The spin of six strongly repelling electrons on a seven-site cluster with 11 bonds

The seven sites have one orbital each, and the 11 bonds are 1–2–…–7, 1–5, 2–5, 2–7, 3–7 and 4–6. The Hamiltonian is H = −t Σ hᵢⱼ + U Σ nᵢ↑nᵢ↓, where hᵢⱼ = Σσ (c†ᵢσ cⱼσ + h.c.) hops along a bond. Here t = 1, so energies are in units of t.

This finite Hubbard model holds six electrons, and E(S) is its lowest energy with total spin S. Which spin does the ground state have at large U, and from which U on can that be proved?

Each U that suffices for the proof is rounded up, as are bounds marked ≤. Ratios come from the printed numbers.

The one-electron levels are −3.23607, −1 (twice), 0, 1.23607 and 2 (twice). The fully polarized state fills the lowest six, for an energy of −2.0000 at any U. There is one hole, and the product of the matrix elements −t is negative around the loop through sites 1, 2 and 5, so Nagaoka's sign condition fails. Let T be the hopping, P project on states with no doubly occupied site, and Q = 1 − P. At U = ∞ only PTP is left.

S | multiplets in P | in Q | lowest of T | lowest of PTP
0 | 35 | 455 | −10.4721 | −3.0232
1 | 63 | 525 | −9.4721 | −2.9240
2 | 35 | 105 | −7.2361 | −2.6358
3 | 7 | 0 | −2.0000 | −2.0000

The singlet wins at U = ∞, and since that state feels no repulsion, its energy E* ≈ −3.0232 is an upper bound at every U. For another spin, let γ be the height of PTP above E*, and κ the depth of T below E*, so that Q(H − E*)Q ≥ U − κ. With B = QTP, the Schur complement shows that this spin lies above E* once U > κ + ‖B(PTP − E*)⁻¹B†‖, and more crudely once U > κ + ‖B‖²/γ. For S = 1 the crude value is about 6.4489 + 20.86/0.0992. Keeping all of QHQ gives the exact U at which the spin passes E*. Each value is rounded up and verified (0.2 s in all), and covers every larger U. S = 3 has no states in Q, and stays above E*.

S | κ | γ | ‖B‖² | U that suffices: crude | with the resolvent | with all of QHQ
1 | 6.4489 | 0.0992 | 20.86 | 217 | 190 | 183
2 | 4.2129 | 0.3874 | 13.82 | 39.9 | 38.7 | 33.8

So the ground state is a singlet for every U ≥ 183. The crude test asks for 1.19 times that, and the resolvent for 1.04 times. The singlet's own energy is lower at finite U, and an upper bound found at one U holds for all smaller U. Using it in place of E* extends the proof a step at a time.

from U | E(0) ≤ | first other spin to reach it | proved down to U
183 | −3.1432 | 1 | 82.6
82.6 | −3.2891 | 1 | 49.6
49.6 | −3.4653 | 1 | 33.3
33.3 | −3.6790 | 1 | 23.8
23.8 | −3.9335 | 1 | 17.6
17.6 | −4.2375 | 1 | 13.3
13.3 | −4.5959 | 1 | 10.1
10.1 | −5.0260 | 1 | 7.72

Together these prove S = 0 for all U ≥ 7.72, where we stop. Uncertified values of E(S) − E*, for the spins that depend on U, are:

U | S = 0 | S = 1 | S = 2
5 | −3.408 | −2.842 | −1.773
10 | −2.020 | −1.584 | −0.852
20 | −1.076 | −0.790 | −0.259
50 | −0.439 | −0.262 | 0.124
100 | −0.220 | −0.082 | 0.255
200 | −0.110 | 0.009 | 0.321
500 | −0.044 | 0.063 | 0.361

Other electron numbers N < 7 go the same way.

N | E* | other S | κ | γ | ‖B‖² | U with the resolvent | with all of QHQ
2 | −5.4621 (S = 0) | 1 | −1.2260 | 1.2260 | 0.00 | 0 | 0
3 | −5.8043 (S = 1/2) | 3/2 | −0.5682 | 0.5682 | 0.00 | 0 | 0
4 | −5.5516 (S = 1) | 0 | 2.9205 | 0.3633 | 21.19 | 43.8 | 37.8
4 | the same | 2 | −0.3155 | 0.3155 | 0.00 | 0 | 0
5 | −4.6733 (S = 3/2) | 1/2 | 4.7988 | 0.1116 | 21.19 | 171 | 165
5 | the same | 5/2 | −0.6733 | 0.6733 | 0.00 | 0 | 0